Carrying a lower bound's operators from one molecule to another: the π and unpaired electrons of the radical cation of cyclopropanone

C₃H₄O⁺, the radical cation of cyclopropanone (SMILES O=C1CC1, with its heavy atoms numbered from the left). Its heavy atoms lie in the yz plane. Bond lengths in Å: O–C2 1.15. We keep 3 electrons in 3 localized ROHF/6-31G orbitals of the doublet, and freeze the other 26. Filled in the mean field: 1 = πx(O–C2). Half filled: 2 = py(O). Empty: 3 = πx*(O–C2).

Let a_p and b_p remove an up and a down electron from orbital p, and E_pq = a_p†a_q + b_p†b_q. Then H = Σ h_pq E_pq + ½ Σ (pq|rs) (E_pq E_rs − δ_qr E_ps) is defined by these rounded integrals, with h_pq = h_qp and (pq|rs) = (qp|rs) = (rs|pq). Any others are set to zero. That can drop small repulsion integrals. With that and the rounding, this H is only a model of the active space. Energies are in millihartree.
h11 = −2049, h22 = −1765, h33 = −1390, h13 = −207
(11|11) = 646, (11|22) = 523, (11|33) = 520, (22|22) = 527, (22|33) = 445, (33|33) = 574
(12|12) = 21, (13|13) = 144, (23|23) = 12
(11|13) = 123, (22|13) = 90, (33|13) = −27
(12|23) = 11

E₀ is the lowest energy of this finite-basis H for N↑ = 2 up and N↓ = 1 down electrons. Write u_p = a_p†a_p and d_p = b_p†b_p for the occupations. ⟨H⟩ is linear in the moments, the expectation values of normal-ordered products, which make up the reduced density matrices (RDMs). As H is real, we can take the state to be real, so that a product and its adjoint have the same moment. Minimizing ⟨H⟩ over all values of the moments that meet a chosen set of necessary conditions is a semidefinite program, and gives a lower bound (the variational 2-RDM method, or bootstrap).

The N-representability conditions that we impose are:
- Sum rules: ⟨(N↑ − 2)X⟩ = ⟨(N↓ − 1)X⟩ = 0, where X is 1, a_p†a_q or b_p†b_q.
- Box bounds: a product of occupations has a moment between 0 and 1, and any other moment is within ±0.5.
- ⟨A†A⟩ ≥ 0 for each single operator A that is a product of one or two creators or annihilators.
- The square O†O has ⟨O†O⟩ ≥ 0 for every real combination O of the operators in a chosen basis, so that their moment matrix ⟨A†B⟩ is positive semidefinite. It has a block for each way of changing N↑ and N↓: a†a (with b†b and 1), a†b, b†a, aa, ba, bb, a†a†, a†b†, b†b†, a, b, a† and b†. Complete blocks give the P (pair), Q (hole pair) and G (particle–hole) conditions.

This H is small enough to diagonalize, so we do that first. To make a trial state, we take the main kets of the exact lowest state, and optimize and round their amplitudes. This trial state, which we don't normalize, gives an upper bound. In its kets, pq creates the singlet pair a_p†b_q† + a_q†b_p†, pp creates a_p†b_p†, and a lone p creates a_p†.
ψ = 100|11 2⟩ − 14|33 2⟩ + 3|23 1⟩ − 2|13 2⟩
Its energy is U ≈ −4212.508, and its correlation energy, counted from its first ket, is 21. The orbitals hold 1.96, 1.00 and 0.04 electrons. By the gap we mean U minus the lower bound, and by a gain or loss a rise or fall of the lower bound. We also solve with complete blocks beforehand, and use that bound and E₀ to judge our progress and decide when to stop.

We start with an empty basis. The bound is then −4942.

At each step we look for single operators or small groups that would rule out the current minimizer, and shortlist them, mainly by cheap estimates that use ψ. We try each candidate by solving again, and keep the one that raises the bound most per operator. Those that we show or work through are picked afterwards: the winner, and a sample that favours large gains and violations. Choices are made before rounding, and ties or very near ties are broken arbitrarily. Gains, losses and computed bounds follow from the rounded gaps, so a very small gain or loss shows as zero. Moments, matrix entries, weights and other diagnostics are each rounded from unrounded values, so they can disagree in the last digits, or show as zero when small. Numbers are computed in floating point unless they are called proved. Proved bounds are rounded outwards, and the windows between them come from the printed numbers, as do percentages. By the minimizer we mean the optimal moments, taken near their analytic centre if they aren't unique.

The dual solution is a certificate: it writes ⟨H⟩ as the bound plus nonnegative terms, such as weighted squares. A term's slack is its value in ψ, so the slacks add up to the gap and show where the bound, or ψ, falls short. In a tight certificate, an operator's square can therefore have a large weight only if the operator nearly annihilates ψ. A certificate's split into squares isn't unique, so squares that we quote in different places can come from different splits. In tables, O combines the new operators, and perhaps some already in the basis, so that its square has a negative average at the minimizer.

Step 1. The gap is 729. We try 22 candidates, and show 6.
The off-diagonal moments that lower the minimizer's energy most, relative to ψ, are ⟨a1†a3⟩ = 0.5 (−0.01 in ψ; coefficient −414 in ⟨H⟩, counting every term with this moment), ⟨a1†b3†b1a3⟩ = −0.5 (0.00 in ψ; coefficient 288 in ⟨H⟩) and ⟨b1†b3⟩ = 0.25 (−0.05 in ψ; coefficient −414 in ⟨H⟩).
add | O | ⟨O†O⟩ | in ψ | gain
b1†a1, b1†a3, b3†a3 | b1†a1 − b1†a3 − 0.7 b3†a3 | −3.4 | 0.01 | 301
b3a1, b1a3, b3a3 | b3a1 + b1a3 − b3a3 | −3.0 | <0.01 | 425
b1a3, b3a3 | b1a3 − b3a3 | −1.0 | 0.01 | 131
a1†b1†, a1†b3†, a3†b1† | a1†b1† + 0.9 a3†b1† + 0.8 a1†b3† | −3.7 | 0.01 | 257
a1†b1†, a3†b1† | a1†b1† + a3†b1† | −2.0 | 0.01 | 66
a1†b3†, a3†b1† | a1†b3† + a3†b1† | −1.0 | <0.01 | 144
We keep b3a1, b1a3 and b3a3. Since b3a3 takes an electron from the nearly empty πx*(O–C2), it nearly annihilates ψ, and its square averages to only 0.019 there. The new certificate has b3a3 in the square of b3a3 − 0.78 b3a1 − 0.67 b1a3, with weight 194.

Steps 2 to 7, showing only what we keep:
step | gap | add | O | ⟨O†O⟩ | in ψ | gain
2 | 304 | b1a1 | b3a1 + 0.4 b1a1 | −0.24 | 0.12 | 119
3 | 185.4 | b2a2 | b2a2 + b1a3 | −1.0 | <0.01 | 54.1
4 | 131.3 | a1†a2, a3†a2, b1†b2, b3†b2 | a1†a2 + 0.8 b1†b2 + 0.8 b3†b2 + 0.6 a3†a2 | −2.8 | 0.35 | 84.9
5 | 46.4 | a1†b1†, a1†b3†, a3†b1†, a3†b3† | a1†b1† + 0.8 a1†b3† + 0.5 a3†b1† + 0.2 a3†b3† | −0.89 | 0.010 | 38.6
6 | 7.80 | a2†b2† | a1†b1† + a2†b2† | −0.35 | 0.019 | 5.32
7 | 2.475 | a2†b2, a3†b1, a3†b3 | a2†b2 − a3†b3 − 0.1 a3†b1 | −0.21 | <0.001 | 2.458

With 17 operators added, the gap is 0.017. We stop here, and accept this gap against the 0.016 that complete blocks would leave. We try removing each operator in turn, but drop none.

The sum-of-squares certificate for the conditions that we chose, rounded to rational numbers and verified in exact arithmetic, proves E₀ ≥ −4212.525. These are some of its main squares:
weight | operator | slack
814 | b3a3 − 0.14 b3a1 + 0.13 b1a1 − 0.12 b1a3 + … | 0.002
420 | a3†b3 + 0.05 a3†b1 + … | 0.001
302 | a1†b1† + 0.15 a1†b3† + 0.13 a3†b3† + 0.13 a3†b1† + … | 0.001
239 | b1a3 + 0.3 b3a1 + 0.03 b2a2 + 0.03 b1a1 | 0.002
To see why b3a3 and b1a1 go together, note that b3a3|33 2⟩ = b1a1|11 2⟩. These kets have amplitudes −14 and 100 in ψ, so they cancel in b3a3 + 0.14 b1a1. Its square averages to 0 in ψ, against 0.019 for b3a3 alone.
Note that a3†b3|23 1⟩ = −a3†b1|11 2⟩ and a3†b3|13 2⟩ = a3†b1|11 2⟩. In ψ, |23 1⟩, |13 2⟩ and |11 2⟩ have amplitudes 3, −2 and 100, so they cancel in a3†b3 + 0.05 a3†b1. Its square averages to 0 in ψ, against 0.0024 for a3†b3 alone.
Note that a1†b1†|33 2⟩ = a3†b3†|11 2⟩. These kets have amplitudes −14 and 100 in ψ, so they cancel in a1†b1† + 0.14 a3†b3†. Its square averages to 0 in ψ, against 0.019 for a1†b1† alone.

With the trial state, we have proved −4212.525 ≤ E₀ ≤ −4212.507, a window of 0.018, or 0.086% of ψ's correlation energy. Our earlier diagonalization gave E₀ ≈ −4212.524, so the lower bound is off by 0.001 and the upper by 0.017.

The next molecule: The vinoxy radical (C₂H₃O, SMILES [CH2]C=O, with its heavy atoms numbered from the left). Bond lengths in Å: C1–C2 1.41; C2–O 1.23. We keep 3 electrons in 3 localized ROHF/6-31G orbitals of the doublet, and freeze the other 20. Filled in the mean field: 1 = π(C2–O). Half filled: 2 = p(C1) − p(O). Empty: 3 = π*(C1–C2–O). We choose molecules whose active orbitals, when localized, have the same pattern of σ and π bonds, if any. We number each one's orbitals to match the last as well as we can, by their integrals and mean-field density, and carry each operator over by those numbers. H now has these integrals:
h11 = −1347, h22 = −968, h33 = −899, h12 = 31, h13 = −27, h23 = 119
(11|11) = 535, (11|22) = 308, (11|33) = 485, (22|22) = 479, (22|33) = 354, (33|33) = 515
(12|12) = 56, (13|13) = 134, (23|23) = 73
(11|12) = −76, (11|13) = 51, (11|23) = −92, (22|12) = 45, (22|23) = 73, (33|12) = −21, (33|13) = −30, (33|23) = −55
(12|13) = −64, (12|23) = 49, (13|23) = −22

As before, we first diagonalize H, solve with complete blocks, and make a trial state:
ψ = 200|11 2⟩ − 32|33 2⟩ + 28|23 1⟩ − 21|22 1⟩ − 18|22 3⟩ + 9|13 2⟩ − 3|33 1⟩
Its energy is U ≈ −2604.892, and its correlation energy, counted from its first ket, is 38. The orbitals hold 1.90, 1.02 and 0.08 electrons.

With the same 17 operators, the bound is −3569 and the gap is 964. This is what removing some of them would lose, for the last H and for this one:
operator | loss before | loss now
a1†a2 | 31.9 | 104
a3†a2 | 0.102 | 2
a2†b2 | 1.395 | 18
a3†b1 | 1.387 | 4
b1a1 | 11.97 | 6
b2a2 | 0.751 | 12
a2†b2† | 2.533 | 7
a3†b1† | 12.15 | 26
a3†b3† | 6.48 | 3

Steps 1 and 2, showing only what we keep:
step | gap | add | O | ⟨O†O⟩ | in ψ | gain
1 | 964 | a2†b1† | a2†b1† − a3†b1† | −2.0 | 0.01 | 249
2 | 715 | b3a2 | b3a2 − b1a3 | −1.0 | 0.03 | 390

Step 3. The gap is 325. We try 33 candidates, and show 10.
Terms with most slack, taking at most one from each block: 128(0.5 − ⟨a1†b2†b1a3⟩) has 63; 110(0.5 + ⟨u3b1†b2⟩) has 55.
(a) The minimizer has ⟨a1†b3†b2a3⟩ = 0.5 (−0.01 in ψ; coefficient −44 in ⟨H⟩), ⟨u3b2†b3⟩ = −0.5 (−0.02 in ψ; coefficient −110 in ⟨H⟩), ⟨u1d3⟩ = 0.04, ⟨u3d2⟩ = 0.06, ⟨u3d3⟩ = 0.05 and ⟨d3a1†a3⟩ = 0.03. For O = b2a3 − 0.7 b3a1 + 0.7 b3a3,
⟨O†O⟩ = ⟨u3d2⟩ + 0.49⟨u1d3⟩ + 0.49⟨u3d3⟩ − 1.4⟨a1†b3†b2a3⟩ + 1.4⟨u3b2†b3⟩ − 0.98⟨d3a1†a3⟩ = 0.06 + 0.02 + 0.02 − 0.70 − 0.70 − 0.03 = −1.33, against 0.02 in ψ.
Adding b2a3 would constrain ⟨u3b1†b2⟩, ⟨a1†b1†b2a3⟩, ⟨a1†b3†b2a3⟩ and ⟨u3b2†b3⟩, whose box-bound terms have slack 55 + 53 + 22 + 4 = 134. It gains 119.
(b) The minimizer has ⟨a1†b2†b1a3⟩ = 0.5 (0.00 in ψ; coefficient −128 in ⟨H⟩), ⟨u3⟩ = 0.13, ⟨d2⟩ = 0.12, ⟨u1u3⟩ = 0.09 and ⟨d1d2⟩ = 0. For O = a1†a3 − 0.9 b1†b2,
⟨O†O⟩ = [⟨u3⟩ − ⟨u1u3⟩] + 0.81[⟨d2⟩ − ⟨d1d2⟩] − 1.8⟨a1†b2†b1a3⟩ = 0.04 + 0.10 − 0.90 = −0.76, against 0.054 in ψ.
Adding a1†a3 would constrain ⟨a1†b2†b1a3⟩ and ⟨a1†b2†b3a3⟩, whose box-bound terms have slack 63 + 23 = 86. It gains 80.
(c) The minimizer has ⟨u1b2†b3⟩ = 0.5 (−0.01 in ψ; coefficient −184 in ⟨H⟩) and ⟨b1†b2⟩ = −0.21 (0.10 in ψ; coefficient 62 in ⟨H⟩). For A = a1†b2†, B = a1†b1† and C = a1†b3†,
⟨A†A⟩ = 1 − ⟨u1⟩ − ⟨d2⟩ + ⟨u1d2⟩ = 0.04
⟨A†B⟩ = −⟨b1†b2⟩ + ⟨u1b1†b2⟩ = 0.54, ⟨B†B⟩ = 1 − ⟨u1⟩ − ⟨d1⟩ + ⟨u1d1⟩ = 0.03
⟨A†C⟩ = −⟨b2†b3⟩ + ⟨u1b2†b3⟩ = 0.52, ⟨B†C⟩ = −⟨b1†b3⟩ + ⟨u1b1†b3⟩ = 0.01, ⟨C†C⟩ = 1 − ⟨u1⟩ − ⟨d3⟩ + ⟨u1d3⟩ = 0.01
So O = A − 0.7B − 0.7C has ⟨O†O⟩ = −1.4, against 0.04 in ψ.
Adding a1†b2† would constrain ⟨a1†b2†b1a3⟩, ⟨u1b2†b3⟩, ⟨a1†b2†b3a3⟩ and ⟨a1†a2⟩, whose box-bound terms have slack 63 + 33 + 23 + 12 = 131. It gains 191.
Gains from other candidates: a1†b1, a1†b2 and a2†b1 → 180; a1†b2 → 74; a2†b1 → 3; a3a1 and a3a2 → 36; b2a1 → 121; a2†b3† → 40; a3†b2† → 61.
We keep a1†b2†, which puts a pair into π(C2–O) and p(C1) − p(O). Since a1†b2† puts an electron into the nearly full π(C2–O), it nearly annihilates ψ, and its square averages to only 0.026 there. The new certificate has a1†b2† in the square of a2†b1† + 0.78 a1†b2† − 0.77 a1†b3† − 0.76 a3†b1† + …, with weight 108, and its cross terms with a1†b2† supply 130 of the coefficient 238 of ⟨b2†b3⟩ in ⟨H⟩.

Step 4. The gap is 134.1. We try 32 candidates, and show 10.
Terms with most slack: 128(0.5 − ⟨a1†b1†b2a3⟩) has 53; 56(0.5 − ⟨u3b2†b3⟩) has 29.
(a) The minimizer has ⟨b2†b3⟩ = 0.48 (−0.02 in ψ; coefficient 238 in ⟨H⟩), ⟨d1⟩ = 0.90, ⟨d2⟩ = 0.04, ⟨d3⟩ = 0.06, ⟨d1d2⟩ = 0, ⟨d1d3⟩ = 0 and ⟨d1b2†b3⟩ = 0. For O = b1†b2† + b1†b3†,
⟨O†O⟩ = [1 − ⟨d1⟩ − ⟨d2⟩ + ⟨d1d2⟩] + [1 − ⟨d1⟩ − ⟨d3⟩ + ⟨d1d3⟩] + 2[⟨d1b2†b3⟩ − ⟨b2†b3⟩] = 0.06 + 0.04 − 0.96 = −0.86, against 0.12 in ψ.
Adding b1†b2† and b1†b3† gains 22.1.
(b) The minimizer has ⟨a1†b3†b2a3⟩ = 0.5 (−0.01 in ψ; coefficient −44 in ⟨H⟩) and ⟨a1†b1†b2a3⟩ = 0.5 (0.08 in ψ; coefficient −128 in ⟨H⟩). For A = a1†b1†, B = a1†b3† and C = a3†b2†,
⟨A†A⟩ = 1 − ⟨u1⟩ − ⟨d1⟩ + ⟨u1d1⟩ = 0.02
⟨A†B⟩ = −⟨b1†b3⟩ + ⟨u1b1†b3⟩ = 0.01, ⟨B†B⟩ = 1 − ⟨u1⟩ − ⟨d3⟩ + ⟨u1d3⟩ = 0.01
⟨A†C⟩ = ⟨a1†b1†b2a3⟩ = 0.5, ⟨B†C⟩ = ⟨a1†b3†b2a3⟩ = 0.5, ⟨C†C⟩ = 1 − ⟨u3⟩ − ⟨d2⟩ + ⟨u3d2⟩ = 0.93
So O = A + B − 0.8C has ⟨O†O⟩ = −1.0, against 0.53 in ψ.
Adding a3†b2† would constrain ⟨a1†b1†b2a3⟩, ⟨u3b2†b3⟩ and ⟨a1†b3†b2a3⟩, whose box-bound terms have slack 53 + 29 + 22 = 104. It gains 81.2.
(c) The minimizer has ⟨u3b2†b3⟩ = 0.5 (−0.02 in ψ; coefficient −110 in ⟨H⟩), ⟨u3d2⟩ = 0.03 and ⟨u3d3⟩ = 0.02. For O = b2a3 − b3a3,
⟨O†O⟩ = ⟨u3d2⟩ + ⟨u3d3⟩ − 2⟨u3b2†b3⟩ = 0.03 + 0.02 − 1.00 = −0.95, against 0.080 in ψ.
Adding b2a3 would constrain ⟨a1†b1†b2a3⟩, ⟨u3b2†b3⟩ and ⟨a1†b3†b2a3⟩, whose box-bound terms have slack 53 + 29 + 22 = 104. It gains 96.2.
Gains from other candidates: u1, u3 and b2†b3 → 30.4; a3†a1 → 44.3; b3†b1 → 0.9; a1†b2 → 75.8; a2†b1 → 2.6; b2†a3 and b3†a3 → 25.8; b1a2 → 5.8.
We keep b2a3, which takes a pair from p(C1) − p(O) and π*(C1–C2–O).

Step 5. The gap is 37.9. We try 29 candidates, and show 9.
Terms with most slack: the square of b3a2 + b2a3 + 0.72 b2a2 − 0.57 b1a1 + … with weight 119 has 21; the square of a1†b1† − 0.47 a2†b2† − 0.4 a2†b1† − 0.4 a1†b2† + … with weight 175 has 9.
(a) The minimizer has ⟨d1a2†a3⟩ = 0.5 (0.00 in ψ; coefficient −184 in ⟨H⟩), ⟨u2d1⟩ = 0.88 and ⟨u3d1⟩ = 0.01. For O = b1a3 − 0.5 b1a2,
⟨O†O⟩ = ⟨u3d1⟩ + 0.25⟨u2d1⟩ − ⟨d1a2†a3⟩ = 0.01 + 0.22 − 0.50 = −0.27, against 0.23 in ψ.
Adding b1a2 gains 18.8.
(b) The minimizer has ⟨a1†b1†b2a3⟩ = 0.21 (0.08 in ψ; coefficient −128 in ⟨H⟩), ⟨u1d2⟩ = 0.059 (0.028 in ψ), ⟨d1⟩ = 0.89 and ⟨d2⟩ = 0.063. For O = a1†b2 + 0.2 a3†b1,
⟨O†O⟩ = [⟨d2⟩ − ⟨u1d2⟩] + 0.04[⟨d1⟩ − ⟨u3d1⟩] − 0.4⟨a1†b1†b2a3⟩ = 0.004 + 0.035 − 0.084 = −0.045, against 0.011 in ψ.
Adding a1†b2 gains 9.2.
Gains from other candidates: u1 → 0.5; a3†a1 → 3.6; u3 → 1.3; b1†a3, b2†a2 and b2†a3 → 0.8; a2†b3† → 14.7; a3†b2† → 17.8; a1†, a2† and a3† → 1.1.
We keep b1a2, which takes a pair from π(C2–O) and p(C1) − p(O). Note that b2a3|23 1⟩ = −b1a2|11 2⟩. These kets have amplitudes 28 and 200 in ψ, so they cancel in b2a3 + 0.14 b1a2. Its square averages to 0.0076 in ψ, against 0.026 for b2a3 alone. The new certificate has b1a2 in the square of b2a3 + 0.58 b3a2 − 0.3 b1a1 + 0.24 b1a2 + …, with weight 205, and its cross terms with b1a2 supply all of the coefficient 98 of ⟨a2†b1†b2a3⟩ in ⟨H⟩.

Steps 6 to 8, showing only what we keep:
step | gap | add | O | ⟨O†O⟩ | in ψ | gain
6 | 19.14 | a2†b3† | a1†b1† − 0.9 a2†b3† | −0.13 | 0.046 | 11.46
7 | 7.68 | a3†b2† | a1†b1† − 0.5 a2†b1† − 0.2 a3†b2† + 0.2 a3†b3† | −0.047 | 0.0025 | 6.89
8 | 0.786 | b2a1 | b3a3 − 0.8 b2a1 + 0.2 b1a1 | −0.042 | 0.014 | 0.736

With 8 operators added, the gap is 0.050. We stop here, and accept this gap against the 0.018 that complete blocks would leave. We try removing each operator in turn, and drop a1†a2, a3†a2, b1†b2 and b3†b2, which add little. The gap is then 0.050.

The sum-of-squares certificate for the conditions that we chose, rounded to rational numbers and verified in exact arithmetic, proves E₀ ≥ −2604.943. These are some of its main squares:
weight | operator | slack
477 | b3a3 + 0.16 b1a1 + 0.15 b2a2 − 0.06 b2a3 + … | 0.005
372 | a1†b1† + 0.22 a3†b1† − 0.19 a1†b2† + 0.17 a1†b3† + … | 0.002
269 | b2a3 + 0.49 b2a2 + 0.34 b3a2 + 0.12 b1a2 + … | 0.003
199 | a3†b1† + 0.43 a1†b3† + 0.17 a2†b2† − 0.13 a1†b2† + … | 0.002
Note that b3a3|33 2⟩ = b1a1|11 2⟩. These kets have amplitudes −32 and 200 in ψ, so they cancel in b3a3 + 0.16 b1a1. Its square averages to 0.00021 in ψ, against 0.024 for b3a3 alone.

With the trial state, we have proved −2604.943 ≤ E₀ ≤ −2604.892, a window of 0.051, or 0.13% of ψ's correlation energy. Our earlier diagonalization gave E₀ ≈ −2604.910, so the lower bound is off by 0.033 and the upper by 0.018.

Here is a summary, with the gap that each H has if we give it the final basis, or complete blocks:
molecule | gap at first | added | dropped | kept | gap then | with the final basis | with complete blocks
1 | 729 | 17 | 0 | 17 | 0.017 | 0.016 | 0.016
2 | 964 | 8 | 4 | 21 | 0.050 | 0.050 | 0.018